Weighted clusters for the transverse-field Ising ferromagnet on a bond-depleted pyrochlore lattice, J = (−0.5, −0.5, −0.6, −1), h = 2

Spins 1/2 with Pauli matrices X, Y, Z sit on an infinite pyrochlore lattice with 1/3 of its bonds removed. Its 3D cell has four sites (A1, A2, B1, B2), and B2(0,−1,0) is B2 shifted by (0,−1,0) cells. Each cell's eight bonds form four symmetry classes:
class 1, J₁ = −0.5: A1–B2(0,−1,0), A2–B1(0,1,1) (making dimers)
class 2, J₂ = −0.5: A1–A2, A1–A2(−1,0,0) (making chains)
class 3, J₃ = −0.6: A1–B1, A2–B2 (making dimers)
class 4, J₄ = −1: A1–B2, A2–B1(1,0,0) (making dimers)
H = Σ J ZᵢZⱼ − h Σ Xᵢ counts each bond once, with h = 2. Bound the ground-state energy per site, e.

Bounds are rounded outwards (lower ones down, upper ones up). Unless stated otherwise, gaps and percentages come from the printed numbers.

Let z₁, z₂, z₃, z₄ be the means of ⟨ZZ⟩ over each class and x(A), x(B) those of ⟨X⟩ over each letter's sites. Then e = −0.25 z₁ − 0.25 z₂ − 0.3 z₃ − 0.5 z₄ − x(A) − x(B). A site's X term anticommutes with its half of its bonds, of norm 1.55 at an A site and 1.05 at a B site. Their squares add, so e ≥ −(1/2)√(2² + 1.55²) − (1/2)√(2² + 1.05²) ≥ −2.3946.

Any state bounds e from above. These repeat a unit along the given cell vectors, perhaps with commuting or disjoint gates on top, so that interval arithmetic can evaluate them on the infinite lattice.
optimized unit | repeated by | e ≤
four unentangled spins | (1,0,0) (0,1,0) (0,0,1) | −2.0777
four spins with 8 commuting gates exp(−iθSᶻSᶻ), one a bond, in local axes | (1,0,0) (0,1,0) (0,0,1) | −2.1254
one 16-site cluster | (2,−2,−2) (1,0,1) (0,1,0) | −2.1189
one 16-site cluster joined by four 4-site gates | (1,0,1) (1,−2,−1) (0,1,−1) | −2.1301

For Anderson's cluster bound, spread one cell's total couplings, −1 for z₁, −1 for z₂, −1.2 for z₃, −2 for z₄, −4 for x(A) and −4 for x(B), over the matching terms in a cluster, to make an operator W. Averaged over its symmetry copies, ⟨W⟩ = 4e in the ground state, so e ≥ λ/4 for its lowest eigenvalue λ. The weights can be tuned, and other terms added with weights that cancel over equivalent places, since neither changes that average. These are four of 34 clusters tried with tuned weights, each the best trade-off of bound and simplicity in its size range, except IV, picked as a weaker contrast:
I, A1 with four of its five neighbours and one further site: A1, A2(−1,0,0), B1, A2, B2, A2(0,−1,−1)
II, A1 with its five neighbours and two further sites: A1, A2(−1,0,0), B1, A2, B2, B2(0,−1,0), A2(0,−1,0), A1(0,−1,0)
III, A1 with its five neighbours and five further sites: A1, A2(−1,0,0), B1, A2, B2, B2(0,−1,0), A2(0,−1,0), A1(0,−1,0), B2(−1,0,0), A1(−1,0,0), A2(0,−1,−1)
IV, a class-2 bond with its seven neighbours and two further sites: A1, A2, B2, B1, A2(−1,0,0), B1(1,0,0), A1(1,0,0), B1(0,1,1), B2(0,−1,0), B2(1,0,0), A2(1,0,0)

The table has certified lower bounds on e, with the number of free weights in brackets. The gap is from a row's best bound to the best trial state's energy, relative to that energy's magnitude, 2.1301.
cluster | sites | bonds by class | equal weights | tuned weights | added pair terms | added three-site terms | gap | seconds
I | 6 | 1+2+2+2 | −2.2306 | −2.1870 (7) | −2.1846 (13) | −2.1846 (20) | 2.6% | 0.3
II | 8 | 1+3+3+3 | −2.2318 | −2.1689 (12) | −2.1660 (24) | −2.1660 (38) | 1.7% | 2
III | 11 | 2+4+4+4 | −2.2167 | −2.1605 (19) | −2.1566 (60) | not run | 1.2% | 21
IV | 11 | 2+4+4+4 | −2.2155 | −2.1721 (19) | −2.1682 (93) | not run | 1.8% | 42
On III, tuned weights close 65% of the gap from −2.2167 and added pair terms 4.5%.

Number the sites of II from 1 to 8. Each row's terms share its weight evenly.
for | terms | equal weight | mean in a ground state of that W | tuned weight
z₁ | 1–6 | −1 | 0.527 | −1
z₂ | 1–2 | −1/3 | 0.378 | −0.58
z₂ | 1–4 | −1/3 | 0.367 | −0.56
z₂ | 7–8 | −1/3 | 0.343 | 0.14
z₃ | 1–3 | −0.4 | 0.330 | −0.67
z₃ | 4–5 | −0.4 | 0.303 | −0.06
z₃ | 6–7 | −0.4 | 0.343 | −0.47
z₄ | 1–5 | −2/3 | 0.402 | −1.14
z₄ | 2–3 | −2/3 | 0.373 | −0.21
z₄ | 6–8 | −2/3 | 0.428 | −0.65
x(A) | 1 | −0.8 | 0.700 | −3.26
x(A) | 2 | −0.8 | 0.880 | −0.42
x(A) | 4 | −0.8 | 0.910 | −0.28
x(A) | 7 | −0.8 | 0.907 | 0
x(A) | 8 | −0.8 | 0.865 | −0.04
x(B) | 3 | −4/3 | 0.901 | −0.73
x(B) | 5 | −4/3 | 0.896 | −0.95
x(B) | 6 | −4/3 | 0.779 | −2.32
Equal weights let x(A) be 0.700 on site 1 but 0.910 on the equivalent site 4. Tuning gives these two terms the weights −3.3 and −0.28, and both means become 0.846 in a mixture of the tuned W's lowest states. With these rounded weights, interval Cholesky factorization proves W ≥ −8.6755, so e ≥ −2.1689.

That optimum still tells apart operators that the lattice makes equivalent. Added terms equalize the sets (a) and (b) in turn, each the best of up to four tried, using four of the twelve further free weights.
set | added terms | mean just before its turn | weight
(a) | Y₁Y₃ | −0.127 | 0.129
(a) | Y₄Y₅ | −0.121 | 0.254
(a) | Y₆Y₇ | −0.154 | −0.383
(b) | Y₁Y₅ | −0.201 | 0.136
(b) | Y₂Y₃ | −0.197 | 0.258
(b) | Y₆Y₈ | −0.217 | −0.394
The 18 earlier weights are now −1, −0.658, −0.684, 0.342, −0.484, 0.336, −1.052, −0.843, 0.263, −1.42, −3.159, −0.246, −0.198, −0.133, −0.264, −0.14, −0.307, −3.553. With this rounding, W ≥ −8.6661, so e ≥ −2.1666, a gain of 0.0023. With unrounded weights, the two steps bring 69% and 31% of the gain. The table's −2.1660 comes from a separate certificate, with all 24 free weights tuned to seven decimals.

The best lower bound is the table's entry for III with added pair terms, whose certificate isn't printed. So −2.1566 ≤ e ≤ −2.1301, which is 0.0524 to 0.0789 below the unentangled state's −2.0777. Quantum Monte Carlo on 864 sites at temperature 1/10 gives an uncertified −2.1358 ± 0.0006, 78% of the way from the lower bound to the upper.
uncertified mean | optimum of cluster III | best trial state | difference × coefficient in e
z₁ | 0.2688 | 0.1933 | 0.0189
z₂ | 0.3112 | 0.2837 | 0.0069
z₃ | 0.2968 | 0.2763 | 0.0062
z₄ | 0.3583 | 0.3380 | 0.0102
x(A) | 0.8532 | 0.8586 | −0.0054
x(B) | 0.8901 | 0.9004 | −0.0103
The last column adds up to 0.0265, which is cluster III's gap.

Retuning cluster III, without added terms, at other values of h gives these bounds, beside some of its uncertified means:
h | e ≥ | x(A) | x(B)
0.5 | −1.3501 | 0.16 | 0.24
1 | −1.5020 | 0.35 | 0.47
1.5 | −1.7683 | 0.62 | 0.71
2.5 | −2.6155 | 0.93 | 0.95
3 | −3.0912 | 0.96 | 0.97
4 | −4.0648 | 0.98 | 0.98
Used as a trial state at another h, the original ground state has energy e + (−0.5 x(A) − 0.5 x(B))(h − 2), which can't be below that row's bound. Since e ≤ −2.1301, h = 3 gives 0.5 x(A) + 0.5 x(B) ≤ (−3.0912 + 2.1301)/(−1) ≤ 0.962 and h = 1.5 gives 0.5 x(A) + 0.5 x(B) ≥ (−1.7683 + 2.1301)/0.5 ≥ 0.723.